The one-dimensional soft-Coulomb model of He₂⁺

Three electrons on a continuous line repel by w(r) = 1/√(r² + 1), in atomic units. Fixed nuclei of charges 2 and 2 at x = −0.75 and 0.75 attract each with v(x) = −2/√((x + 0.75)² + 1) − 2/√((x − 0.75)² + 1). E is the lowest doublet, and E′ the lowest quartet. Nuclear repulsion is not included.

Bounds, including those on v, orbital energies and Onsager's cost, are rounded outwards (lower ones down, upper ones up). Gaps and the percentage recovered come from the printed numbers.

Cutting the line at ±12 with Neumann conditions can only lower E, and v ≥ −0.334 outside. With one, two or three electrons out there, their repulsion dropped and the rest bounded as below, the energy is at least −4.934 − 0.334 = −5.268, −2.838 − 2 × 0.334 = −3.506 or −3 × 0.334 = −1.002. So a lower bound for |x| < 12 holds on the whole line, up to −5.268.

At the nuclei, v(0.75) = −2/√3.25 − 2 = −3.109. Inside the cuts, orbitals 1 to 8 have energies of at least −2.838, −2.040, −1.369, −0.971, −0.711, −0.544, −0.433, −0.363. Dropping w gives E ≥ −2 × 2.838 − 2.040 = −7.716.

Onsager: w is positive definite, so the three electrons with countercharges 1.3 and 1.3 at −0.75 and 0.75 have energy ≥ 0, self-terms included. In place of their repulsion, v becomes −0.7/√((x + 0.75)² + 1) − 0.7/√((x − 0.75)² + 1), at a cost of ½(3 + 1.3² + 1.3²)w(0) + 1.69w(1.5) ≤ 4.128. The new levels inside the cuts give E ≥ −2 × 0.901 − 0.490 − 4.128 = −6.420, recovering 70% of w's effect (about 1.84).

A preliminary trial state gives E ≤ −5.87. Bazley's inequality w ≥ P[P(w + c)⁻¹P]⁻¹P − c holds for any projection P and shift c > 0. If P keeps the orbital products with energy under the cutoff −5.87 + 3c, all others stay at or above −5.87, and a finite matrix gives the bound. Projected singly, the pairs in the orbitals (1,1,2), even or odd under exchange, would trade means for harmonic means:
pair | number | ⟨w⟩ | 1/⟨1/(w + 0.2)⟩ − 0.2
(1,1) even | 1 | 0.765 | 0.719
(1,2) odd | 1.5 | 0.636 − 0.115 ≈ 0.521 | 0.486
(1,2) even | 0.5 | 0.636 + 0.115 ≈ 0.751 | 0.699
First order is about −7.716 + 0.765 + 1.5 × 0.521 + 0.5 × 0.751 ≈ −5.794. The cutoff −5.27 keeps 25 doublets and gives −5.898. The best trial state's main configurations in the first eight orbitals have these uncertified weights.
orbitals | energy | in that matrix's lowest state | in the best trial state (hard-wall orbitals)
(1,1,2) | −2 × 2.838 − 2.040 = −7.716 | 0.9304 | 0.9244
(1,1,4) | −2 × 2.838 − 0.971 = −6.647 | 0.0389 | 0.0401
(1,2,3) | −2.838 − 2.040 − 1.369 = −6.247 | 0.0286 | 0.0318
(1,1,6) | −2 × 2.838 − 0.544 = −6.220 | 0.0010 | 0.0012
(1,2,5) | −2.838 − 2.040 − 0.711 = −5.589 | 0.0005 | 0.0005
(1,1,8) | −2 × 2.838 − 0.363 = −6.039 | 0.0002 | 0.0004
(2,2,4) | −2 × 2.040 − 0.971 = −5.051 | left out | 0.0004
all others | – | 0.0004 | 0.0012

Rayleigh–Ritz with walls at ±12 gives upper bounds, and gaps are relative to w's effect, 1.84.
c | cutoff | Neumann states | lower | upper | gap | time
0.2 | −5.27 | 25 | −5.898 | −5.876 | 1.2% | 60 ms
0.5 | −4.37 | 69 | −5.8854 | −5.8788 | 0.36% | 80 ms
1 | −2.87 | 267 | −5.8816 | −5.8798 | 0.098% | 0.15 s
2 | 0.13 | 1548 | −5.88043 | −5.88017 | 0.014% | 2.3 s
At the fixed cutoff −2.87, c = 0.05 gives −5.8847, c = 0.5 gives −5.8825, c = 1 gives −5.8816 and c = 1.1 gives only the omitted states' −2.87 − 3 × 1.1 = −6.17. Altogether −5.88043 ≤ E ≤ −5.88017.

The same method encloses the other state.
state | bound without w (inside the cuts) | main orbitals and weight | lower | upper | minus E
lowest quartet | −6.247 | (1,2,3), 88% | −4.93455 | −4.93430 | [0.94562, 0.94613]

Moving the two nuclei gives:
distance | nuclear repulsion | that plus E | E′ − E
0.5 | 4w(0.5) = 3.5777 | [−2.79641, −2.79550] | [1.22017, 1.22184]
1 | 4w(1) = 2.8284 | [−3.33287, −3.33208] | [1.10020, 1.10167]
1.5 | 4w(1.5) = 2.218801 | [−3.66163, −3.66136] | [0.94562, 0.94613]
2 | 4w(2) = 1.7889 | [−3.8024, −3.8009] | [0.79087, 0.79288]
3 | 4w(3) = 1.2649 | [−3.83540, −3.83444] | [0.55595, 0.55811]
The total falls at each step outwards.